Lehmann's bounds on three ¹Σ⁺ levels of LiH₂³⁺ (line with spacings R and 2R, R = 1.25 bohr)

Two electrons move in the continuum around fixed nuclei: H(1), Li and H(2) lie on a line in that order, with spacings R and 2R, where R = 1.25. In atomic units Ĥ = h₁ + h₂ + 1/r₁₂, with h = −∇²/2 − 1/r_H(1) − 3/r_Li − 1/r_H(2). Energies omit the nuclear repulsion, 3/1.25 + 3/2.5 + 1/3.75 ≈ 3.867. The point group is C∞v, of whose rotations about the z axis only multiples of 45° are used to sort the states. In the sector ¹Σ⁺ (totally symmetric), the levels are E₀ ≤ E₁ ≤ …, with each multiplet counted once. Enclose the lowest few together.

Energy bounds are rounded outwards (lower ones and ρ down, upper ones up), and certified gaps are rounded up. Heights above E₀ and their percentages come from the printed bounds.

The states of h below −0.62 are counted by the eigenvalues above 1 of its Birman–Schwinger kernel. Expanding that in 1950 Sturmians, with a bound on the rest, shows that eigenvalue number 31 is at most 0.953, so there are only 30: 10×σ + 6×π + 3×δ + φ. Gaussian orbitals |i⟩ approximate those, and 6×σ + 3×π + δ more allow for correlation. Bounds on their residuals prove h ≥ Σ eᵢ|i⟩⟨i| − 0.62(1 − P), where P projects on all 44. These are the main ones used below, with their radius about the centre of charge, their mean inverse distance from each kind of centre (which shows where they sit) and their e:

orbital | √⟨r²⟩ | ⟨1/r_H(1)⟩ | ⟨1/r_Li⟩ | ⟨1/r_H(2)⟩ | e
1σ | 0.642 | 0.82 | 2.99 | 0.40 | −5.709
2σ | 1.64 | 1.38 | 0.92 | 0.33 | −2.576
3σ | 1.93 | 0.44 | 0.74 | 0.77 | −2.153
4σ | 2.4 | 0.43 | 0.56 | 0.82 | −1.572
5σ | 2.9 | 0.51 | 0.51 | 0.36 | −1.212
6σ | 3.6 | 0.47 | 0.46 | 0.29 | −1.115
7σ | 3.5 | 0.38 | 0.35 | 0.46 | −0.918

Without repulsion a configuration has its bare energy, the sum of its e. A state with an electron outside P is only known to lie above −5.709 − 0.62 = −6.329, a ceiling on every bound from these orbitals. Bazley's projection restores part of the repulsion: by Cauchy–Schwarz, 1/r₁₂ is at least the operator that is (Q r₁₂ Q)⁻¹ on a set Q of configurations and 0 elsewhere, so that replacement lowers every level.

Alone in Q, a configuration is lifted by 1/⟨r₁₂⟩, which is less than its true ⟨1/r₁₂⟩, while the others stay at their bare energies. The lowest few are:

sector | configuration | bare | ⟨r₁₂⟩ | bare + 1/⟨r₁₂⟩ | ⟨1/r₁₂⟩
¹Σ⁺ | (1σ)² | −5.709 − 5.709 = −11.418 | 0.7310 | −10.05 | 1.87
¹Σ⁺ | 1σ 2σ | −5.709 − 2.576 = −8.285 | 1.405 | −7.57 | 0.943
¹Σ⁺ | 1σ 3σ | −5.709 − 2.153 = −7.862 | 1.989 | −7.36 | 0.695
¹Σ⁺ | 1σ 4σ | −5.709 − 1.572 = −7.281 | 2.399 | −6.86 | 0.550
¹Σ⁺ | 1σ 5σ | −5.709 − 1.212 = −6.921 | 2.692 | −6.55 | 0.522
¹Σ⁺ | 1σ 6σ | −5.709 − 1.115 = −6.824 | 3.286 | −6.52 | 0.430
¹Σ⁺ | 1σ 7σ | −5.709 − 0.918 = −6.627 | 3.397 | −6.33 | 0.354

That projection supplies a ρ ≤ Eₙ. Take the lowest n Ritz functions ψ of K correlated Gaussians, with upper bounds λ and residuals r = (Ĥ − λ)ψ. If their matrix of (Ĥ − x)(Ĥ − ρ) has k negative eigenvalues, then at least k levels lie between x and ρ, so Eₙ₋ₖ > x. That is Lehmann's bound. Even with half its kinetic energy, h is certified to stay above −11. So with T the electrons' kinetic energy and any s > 0, Ĥ + c ≥ (T + s)/2 for c = 22 + s/2. Dividing the product by Ĥ + c gives a weighted bound, in which (ρ + c)μ takes the place of ‖r‖² when x is near λ, for a certified μ ≥ 2⟨r|(T + s)⁻¹|r⟩. For comparison, "one by one" estimates the gap from applying that to single functions from the top down, each taking as its ρ the better of the result for the level above and Bazley's bound on it.

¹Σ⁺ has 16·17/2 (σ⊗σ) + 9·10/2 (π⊗π) + 4·5/2 (δ⊗δ) + 1·2/2 (φ⊗φ) = 192 configurations. With Q made from the lowest orbitals:

orbitals | size of Q | E₀ ≥ | E₁ ≥ | E₂ ≥ | E₃ ≥
1 | 1 | −10.050 | −8.285 | −7.862 | −7.281
2 | 3 | −10.035 | −7.862 | −7.557 | −7.281
3 | 6 | −10.007 | −7.558 | −7.333 | −7.281
5 | 7 | −10.003 | −7.558 | −7.331 | −7.281
8 | 13 | −9.993 | −7.551 | −7.329 | −6.921
12 | 25 | −9.982 | −7.531 | −7.311 | −6.818
18 | 47 | −9.977 | −7.529 | −7.311 | −6.806
30 | 83 | −9.971 | −7.523 | −7.306 | −6.805
37 | 134 | −9.944 | −7.511 | −7.296 | −6.786
44 | 192 | −9.813 | −7.469 | −7.264 | −6.769

Take n = 3, ρ = −6.769, s = 5 and c = 24.5. In brackets is each Ritz value's gap to its weighted lower bound, with both rounded outwards:

K | λ₀ | λ₁ | λ₂ | seconds
12 | −9.634 (1.918) | −7.366 (3.036) | −7.167 (2.076) | 0.2
24 | −9.691 (0.130) | −7.422 (1.303) | −7.220 (1.248) | 0.5
48 | −9.698 (0.033) | −7.441 (0.167) | −7.239 (0.257) | 1.1
96 | −9.7005 (0.0036) | −7.444 (0.022) | −7.242 (0.037) | 4.1
192 | −9.70075 (0.00033) | −7.4446 (0.0021) | −7.2433 (0.0034) | 15
384 | −9.700776 (0.000031) | −7.44464 (0.00026) | −7.24336 (0.00043) | 61

At K = 384, the certified gaps compare with the estimates from the matrix's diagonal alone:

level | ‖r‖²/(ρ − λ) | unweighted gap | μ(ρ + c)/(ρ − λ) | weighted gap | one by one
E₀ | 0.448/2.931776 ≈ 0.15 | 0.16 | 5.04×10⁻⁶·17.731/2.931776 ≈ 3.0×10⁻⁵ | 0.000031 | 3.8×10⁻⁵
E₁ | 0.360/0.67564 ≈ 0.53 | 0.66 | 9.31×10⁻⁶·17.731/0.67564 ≈ 0.00024 | 0.00026 | 0.00080
E₂ | 0.407/0.47436 ≈ 0.86 | 0.74 | 1.13×10⁻⁵·17.731/0.47436 ≈ 0.00042 | 0.00043 | 0.00042

level | leading configurations (uncertified) | best enclosure | height above E₀
E₀ | (1σ)² 96% | [−9.700807, −9.700776] | —
E₁ | 1σ 2σ 85%, 1σ 3σ 8% | [−7.44490, −7.44464] | [2.255876, 2.256167] (±0.0064%)
E₂ | 1σ 3σ 79%, 1σ 2σ 8% | [−7.24379, −7.24336] | [2.456986, 2.457447] (±0.0094%)